Spectral gap of a quantum graph with 14 vertices and 17 wires

The wires are AC, BD, BE, CF, DI, EH, EM, FG, GH, HJ, IN of length 1; AB, AK, CL, DJ, FI, GJ of length 3. The Hamiltonian is −d²/dx², with ψ continuous and outgoing slopes that add up to zero at each vertex, so λ₁ = 0. Bound the gap λ₂. Does an extra wire raise it or lower it?

Bounds are rounded outwards (lower ones down, upper ones up). Percentages and ratios come from the printed bounds.

Cutting AK, CL, EM or IN disconnects the graph, so rearrangement compares it only with an interval of the same length 29 (Nicaise): λ₂ ≥ π²/841 ≥ 0.0117.

From above, take ψ linear on each wire, with A = 6, B = −3, C = 5, D = −4, E = −4, F = 0, G = −3, H = −4, I = −4, J = −5, K = 12, L = 9, M = −4, N = −4.

wire | ℓ | ∫ψ′² | ∫ψ | ∫ψ²
AB | 3 | 27 | 9/2 | 27
AC | 1 | 1 | 11/2 | 91/3
AK | 3 | 12 | 27 | 252
BD | 1 | 1 | −7/2 | 37/3
BE | 1 | 1 | −7/2 | 37/3
CF | 1 | 25 | 5/2 | 25/3
CL | 3 | 16/3 | 21 | 151
DI | 1 | 0 | −4 | 16
DJ | 3 | 1/3 | −27/2 | 61
EH | 1 | 0 | −4 | 16
EM | 1 | 0 | −4 | 16
FG | 1 | 9 | −3/2 | 3
FI | 3 | 16/3 | −6 | 16
GH | 1 | 1 | −7/2 | 37/3
GJ | 3 | 4/3 | −12 | 49
HJ | 1 | 1 | −9/2 | 61/3
IN | 1 | 0 | −4 | 16
all | 29 | 271/3 | −7/2 | 719

With its mean removed, λ₂ ≤ (271/3)/(719 − (−7/2)²/29) = 31436/250065 ≤ 0.1258.

On all such functions, ∫ψ′² − 0.123∫ψ² has the diagonal (1.380, 2.128, 2.128, 2.128, 2.877, 2.128, 2.128, 2.877, 2.128, 1.380, 0.2103, 0.2103, 0.959, 0.959) and the off-diagonals −1.0205 for ℓ = 1 and −0.3948 for ℓ = 3. Of its pivots 1.38, 2.02, 1.33, 1.60, 2.17, 1.33, 1.34, 1.53, 0.978, −0.942, 0.153, 0.195, 0.215, 0.050, one is negative, so these functions' gap exceeds 0.123. The rest of a general ψ vanishes at the vertices, adds its energy without a cross term, and costs at least π²/9. By Cauchy–Schwarz, 1/λ₂ ≤ 1/0.123 + 9/π², so λ₂ ≥ 0.1105. Dividing the wires into equal elements, the same two arguments give:

length | nodes | lower | upper | width/upper | time
1 | 26 | 0.1155 | 0.1170 | 1.3% | 2 ms
1/2 | 55 | 0.11574 | 0.11609 | 0.30% | 3 ms
1/4 | 113 | 0.115791 | 0.115877 | 0.074% | 9 ms
1/8 | 229 | 0.115802 | 0.115824 | 0.019% | 40 ms

On a wire of length ℓ, a solution of energy k² is fixed by its end values, which allows an exact count. The number of levels below k² is Σ⌊kℓ/π⌋ plus the number of negative Gaussian pivots of the vertex matrix with diagonal Σ cot kℓ and off-diagonals −1/sin kℓ.

Here every kℓ is below π, so only the pivots count.

k | pivots, A to N | count
0.3403 | 4.05, 5.92, 3.92, 4.70, 6.39, 3.92, 3.97, 4.55, 2.89, −2.73, 0.441, 0.567, 0.595, 0.00030 | 1
0.34031 | 4.05, 5.92, 3.92, 4.70, 6.39, 3.91, 3.97, 4.54, 2.89, −2.73, 0.441, 0.567, 0.595, −0.00068 | 2

The count alone gives 0.1158040 ≤ λ₂ ≤ 0.1158109, and its lower bound is 9.9 times the first one.

An extra wire adds both a connection and some length. The same count is repeated for four of the 91 pairs of vertices, starting where the trial ψ differs most.

added | ℓ | trial ψ at its vertices | new λ₂ ≥ | new λ₂ ≤ | change of midpoint
JK | 1 | −5, 12 | 0.16050 | 0.16051 | +39%
JK | 3 | −5, 12 | 0.15289 | 0.15290 | +32%
JK | 8 | −5, 12 | 0.087913 | 0.087914 | −24%
CJ | 1 | 5, −5 | 0.15870 | 0.15871 | +37%
CJ | 3 | 5, −5 | 0.13980 | 0.13981 | +21%
CJ | 8 | 5, −5 | 0.11939 | 0.11940 | +3.1%
FG | 1 | 0, −3 | 0.12153 | 0.12154 | +4.9%
FG | 3 | 0, −3 | 0.11760 | 0.11761 | +1.6%
FG | 8 | 0, −3 | 0.10811 | 0.10812 | −6.6%
DI | 1 | −4, −4 | 0.11353 | 0.11354 | −2.0%
DI | 3 | −4, −4 | 0.10820 | 0.10821 | −6.6%
DI | 8 | −4, −4 | 0.083634 | 0.083635 | −28%

Among these, the largest rise is 39%, for JK of length 1, and the largest fall is 28%, for DI of length 8.